Ising triangular-lattice fragment of four spins with a uniform cavity mode

With Pauli matrices X, Y, Z, and no cut-off on the quanta, whose energy is the unit,
H = h + a†a + gV(a + a†), g = 0.5,
h = X₁ + X₂ + X₃ + X₄ − 0.5(Z₁Z₂ + Z₁Z₃ + Z₂Z₃ + Z₂Z₄ + Z₃Z₄),
V = X₁ + X₂ + X₃ + X₄.
Enclose the lowest energy E.

Bounds are rounded outwards (lower ones down, upper ones up). Gaps come from the printed numbers.

h has the lowest level −4.429. With |A|² = A†A, dropping |a + gV|² leaves h − 0.25V² ≥ −8.185, where
V² = 4 + 2(X₁X₂ + X₁X₃ + X₁X₄ + X₂X₃ + X₂X₄ + X₃X₄).
The bound ignores the commutators
C = [h, V] = −i(Y₁Z₂ + Z₁Y₂ + Y₁Z₃ + Z₁Y₃ + Y₂Z₃ + Z₂Y₃ + Y₂Z₄ + Z₂Y₄ + Y₃Z₄ + Z₃Y₄),
D = [V, C] = −4(Y₁Y₂ − Z₁Z₂ + Y₁Y₃ − Z₁Z₃ + Y₂Y₃ − Z₂Z₃ + Y₂Y₄ − Z₂Z₄ + Y₃Y₄ − Z₃Z₄),
C†C = 10 + 2(X₁X₂ + Y₁Y₂ + Z₁Z₂ + X₁X₃ + Y₁Y₃ + Z₁Z₃ + X₂X₃ + X₂X₄ + Y₂Y₄ + Z₂Z₄ + X₃X₄ + Y₃Y₄ + Z₃Z₄) + 4(Y₁Y₄ + Z₁Z₄ + Y₂Y₃ + Z₂Z₃) + 2(Y₁Y₂Z₃Z₄ + Y₁Z₂Y₃Z₄ + Z₁Y₂Z₃Y₄ + Z₁Z₂Y₃Y₄) + 4(Y₁Z₂Z₃Y₄ + Z₁Y₂Y₃Z₄).

Eigenstates have ⟨[H, Va]⟩ = ⟨(C − V)a − gV²⟩ = 0. Adding cg times this and its adjoint turns the square into |a + g(1 − c)V − gcC|², and leaves h − g²[(1 + c²)V² − c(1 − c)D + c²C†C]. Its lowest level, a lower bound on E for any c, is at least −8.161 at c = 0.02, −8.153 at 0.03, −8.144 at 0.05, −8.166 at 0.1 and −8.248 at 0.15 (near the best of eleven values tried, 10 ms in all). For c = 0.05 the operator is
h − 0.250625V² + 0.011875D − 0.000625C†C = −1.00875 + X₁ + X₂ + X₃ + X₄ − 0.5025(X₁X₂ + X₁X₃ + X₂X₃ + X₂X₄ + X₃X₄) − 0.04875(Y₁Y₂ + Y₁Y₃ + Y₂Y₄ + Y₃Y₄) − 0.45375(Z₁Z₂ + Z₁Z₃ + Z₂Z₄ + Z₃Z₄) − 0.50125X₁X₄ − 0.0025(Y₁Y₄ + Z₁Z₄) − 0.05Y₂Y₃ − 0.455Z₂Z₃ − 0.00125(Y₁Y₂Z₃Z₄ + Y₁Z₂Y₃Z₄ + Z₁Y₂Z₃Y₄ + Z₁Z₂Y₃Y₄) − 0.0025(Y₁Z₂Z₃Y₄ + Z₁Y₂Y₃Z₄).

The adiabatic bound works with the coordinate q = (a + a†)/2 instead. The zero-point energy of an oscillator of frequency κ gives a†a ≥ (1 − κ²)q² − (1 − κ)/2, and what is left can be minimized at each q. The lowest level of h + qV is concave in q, so it lies above its chords, and its slope is at most 4 in size. At q = −2.4, −2, …, 2.4 it is at least −5.881, −4.429, −3.205, −2.569, −2.569, −3.205, −4.429, −5.881, −7.408, −8.965, −10.536, −12.116, −13.701. With κ = 0.05 the worst piece is −4.216 − 3.95q + 0.9975q² − 0.475, at q ≈ 1.980, so E ≥ −8.602. A finer and wider grid gives −8.601 at κ = 0.05, and a coherent state at q = 2 gives E ≤ −8.115.

Ritz gives −5.825 with 1 quantum, −6.647 with 2, −7.527 with 4, −8.063 with 8 and −8.1202258 with 16. From below, E ≥ x if every 16×16 pivot Fₙ = h + n − x − (n + 1)g²VFₙ₊₁⁻¹V is positive, where a completed square shows Fₙ ≥ n/2 for large n. With that and Ritz at 36 quanta, E is in [−8.1202351, −8.1202350] (70 ms). Relative to the shift from h's level (≈ 3.69) the gaps are 1.8% (square), 0.64% (commutator) and 13% (adiabatic).

uncertified means | h | V² | D | C†C
lowest level at c = 0 | −4.29 | 15.57 | 5.84 | 19.78
at c = 0.05 | −4.25 | 15.71 | 4.76 | 19.89
Ritz state, with ⟨a†a⟩ ≈ 3.9 | −4.21 | 15.81 | 3.83 | 20.02

As g varies, with the lower bounds on the left:
g | square | commutator (c) | adiabatic (κ) | E | coherent state
0.125 | −4.648 | −4.637 (0.1) | −4.935 (0.55) | [−4.628, −4.627] | −4.621
0.25 | −5.325 | −5.294 (0.1) | −5.696 (0.25) | [−5.272, −5.271] | −5.261
0.375 | −6.498 | −6.459 (0.1) | −6.894 (0.1) | [−6.430, −6.429] | −6.421
0.5 | −8.185 | −8.144 (0.05) | −8.601 (0.05) | [−8.121, −8.120] | −8.115
0.75 | −13.107 | −13.077 (0.03) | −13.558 (0.05) | [−13.062, −13.061] | −13.060
1 | −20.067 | −20.046 (0.02) | −20.536 (0) | [−20.037, −20.036] | −20.035